Three protons and four neutrons in the 0g9/2 shell with an attraction in J = 8 pairs alone: bounds on the lowest I = 1/2, T = 1/2 level

Three protons and four neutrons occupy one j = 9/2 orbit, a finite basis of 20 states. In MeV,
H = −n₈,
where n_J counts the pairs of angular momentum J = 0, …, 9 (isospin 1 for even J, 0 for odd). The lowest level thus has as many J = 8 pairs as its quantum numbers permit. Bound E, the lowest of the 15 levels with total spin I = 1/2 and isospin T = 1/2.

Bounds are rounded outwards (lower ones down, upper ones up), and the certificate's collected terms down. Gaps and percentages come from the printed numbers.

⟨H⟩ depends only on the mean n_J ≥ 0, so minimizing it under any conditions that every state obeys bounds E from below. There are 7·6/2 = 21 pairs, so E ≥ 21·(−1) = −21. Written as a sum over pairs, T² fixes Y = n₀ + n₂ + n₄ + n₆ + n₈ at T(T + 1)/2 + 3·7·5/8 = 27/2. Likewise I² fixes X = 2 n₁ + 6 n₂ + 12 n₃ + 20 n₄ + 30 n₅ + 42 n₆ + 56 n₇ + 72 n₈ + 90 n₉ at I(I + 1) + 7·5·j(j + 1) = 3/4 + 3465/4 = 867. These sum rules give −11.84, at n₀ = 5/3, n₁ = 15/2 and n₈ = 71/6.

The square of the rank-k multipole operator (k = 2, …, 9) can't be negative. Recoupled into pairs, it is G_k = 7 + 2 Σ R_k(J) n_J ≥ 0, with R_k(J) = −10(−1)^J{9/2 9/2 J; 9/2 9/2 k} (a 6j symbol). The isovector one (k ≥ 1) is G′_k = 21 + 2 (Σ_(J even) − 3 Σ_(J odd)) R_k(J) n_J ≥ 0. The SO(5) quasi-spin Casimir gives n₀ = [(7 − v)(19 − v)/4 + t(t + 1) − 3/4]/10 at seniority v and reduced isospin t. State counting allows (v, t) = (3, 1/2), (5, 3/2), (5, 1/2) and (7, 1/2), with n₀ = 8/5, 1, 7/10 and 0, so n₀ ≤ 8/5.

Of these 18 inequalities the minimum violates six. Each step imposes the violated one that raises the bound most. Only the closest runners-up are named, and bounds come from the unrounded minima.
1. G₃ = 7 − (6006 n₀ + 4550 n₁ + 2093 n₂ − 555 n₃ − 2429 n₄ − 2709 n₅ − 1120 n₆ + 1568 n₇ + 2940 n₈ − 1764 n₉)/3003 is −19.3 there. Imposing G₃ ≥ 0 gives E ≥ −10.01, at n₂ ≈ 0.943, n₃ = 15/2, n₄ ≈ 2.55 and n₈ ≈ 10.00. In its place, G′₉ (which was −19) would give −10.91, G′₂ (which was −20) would give −11.07 and G₅ (which was −7.9) would give −11.41.
2. G₄ = 7 + (2574 n₀ + 1534 n₁ + 39 n₂ − 1041 n₃ − 1051 n₄ − 51 n₅ + 984 n₆ + 664 n₇ − 1116 n₈ + 324 n₉)/1287 is −9.8 there. Imposing G₄ ≥ 0 gives E ≥ −9.00, at n₀ ≈ 0.2865, n₁ ≈ 3.223, n₄ ≈ 4.214, n₅ ≈ 4.277 and n₈ ≈ 8.999. In its place, G′₅ (which was −3.4) would give −9.95 and G′₈ (which was −3.6) would give −9.95.
3. G₅ = 7 − (858 n₀ + 338 n₁ − 247 n₂ − 387 n₃ − 17 n₄ + 339 n₅ + 104 n₆ − 376 n₇ + 204 n₈ − 36 n₉)/429 is −3.60 there. Imposing G₅ ≥ 0 gives E ≥ −8.82, at n₁ ≈ 0.752, n₂ ≈ 4.51, n₃ ≈ 0.332, n₅ ≈ 6.42, n₆ ≈ 0.174 and n₈ ≈ 8.81. In its place, G′₄ (which was −0.69) would give −9.00.
4. G′₃ = 21 − (6006 n₀ − 13650 n₁ + 2093 n₂ + 1665 n₃ − 2429 n₄ + 8127 n₅ − 1120 n₆ − 4704 n₇ + 2940 n₈ + 5292 n₉)/3003 is −4.84 there. Imposing G′₃ ≥ 0 gives E ≥ −8.79, at n₁ ≈ 1.16, n₂ ≈ 3.66, n₃ ≈ 0.643, n₄ ≈ 0.591, n₅ ≈ 5.70, n₆ ≈ 0.465 and n₈ ≈ 8.79.
Now all 18 hold. For a certificate, subtract the conditions with rounded multipliers, collect terms, and give all 21 pairs the lowest coefficient:
H ≥ H − 0.2399 G₃ − 0.2186 G₄ − 0.09116 G₅ − 0.005454 G′₃ − 0.000595 (Y − 27/2) + 0.009679 (X − 867)
≥ −12.3459 + 0.2352 n₀ + 0.1693 n₁ + 0.1693 n₂ + 0.1694 n₃ + 0.1694 n₄ + 0.1694 n₅ + 0.1693 n₆ + 0.4660 n₇ + 0.1694 n₈ + 0.6771 n₉
≥ −12.3459 + 21·0.1693 ≥ −8.80. The unrounded certificate, which isn't printed, proves the stronger −8.79.
Leaving out one group at a time, the linear program falls to −10.50 without the odd-rank G_k, to −9.94 without the even-rank G_k and to −8.82 without the G′_k, and can spare seniority.

Trial states in this sector bound E from above. One of greatest G₂, with n_J ≈ 0.71, 0.73, 3.09, 1.77, 3.04, 0.82, 2.60, 1.10, 4.06, 3.08, gives E ≤ −4.05. The best I = 1/2, T = 1/2 vector in 1,519 determinants (0.2 s), with n_J ≈ 0.04, 1.35, 1.59, 2.20, 1.70, 2.55, 3.27, 1.24, 6.90, 0.16, gives E ≤ −6.89. The best vector's excess of 1.91 MeV over −8.80 comes from the certificate's terms (multiplier times value in the unrounded state), led by 0.2186·2.65 for G₄ (30%), 0.2399·1.77 for G₃ (22%), 0.2967·1.24 for n₇ (19%), 0.09116·3.84 for G₅ (18%) and 0.005454·15.3 for G′₃ (4%). The other 7% is rounding and smaller terms.

For O of the form a†a†a† (T1) or a†a†a (T2), the three-body terms of O†O + OO† ≥ 0 cancel, which leaves 49 matrix conditions on the n_J, of size ≤ 10. Step 4 violates 19, above all T2 at rank 3/2 and isospin 1/2. That one implies −9 n₀ + 13 n₁ + n₂ + 15 n₃ + 19 n₄ + 19 n₅ + 76 n₆ + 34 n₇ − 52 n₈ + 31 n₉ ≥ 0, where step 4 has −274, and this cut alone gives −8.22. With all 49, a minimum (uncertified) has n_J ≈ 0.14, 1.62, 0.92, 2.65, 1.64, 2.57, 3.29, 0.66, 7.52, 0.00.
conditions | E ≥ | gap | time
sum rules | −11.84 | 277% | <1 ms
linear program | −8.79 | 106% | 2 ms
+ T1 | −8.77 | 105% | 20 ms
+ T2 | −7.52 | 35% | 60 ms
Gaps to the upper bound are shares of the 1.79 MeV of binding below −5.10, the mean energy of all T = 1/2 states. So −7.52 ≤ E ≤ −6.89 MeV, with the lower bound from the T2 row, whose own certificate isn't printed.

For 7 nucleons and I = 1/2, each isospin has its own value of Y, and so its own two lower bounds and upper bound:
T | levels | linear program | + T1, T2 | E ≤
1/2 | 15 | −8.79 | −7.52 | −6.89
3/2 | 13 | −8.78 | −7.67 | −6.59
5/2 | 4 | −8.70 | −7.88 | −6.21
The best trial state has T = 1/2, but these figures don't exclude T = 3/2 or 5/2 as the lowest.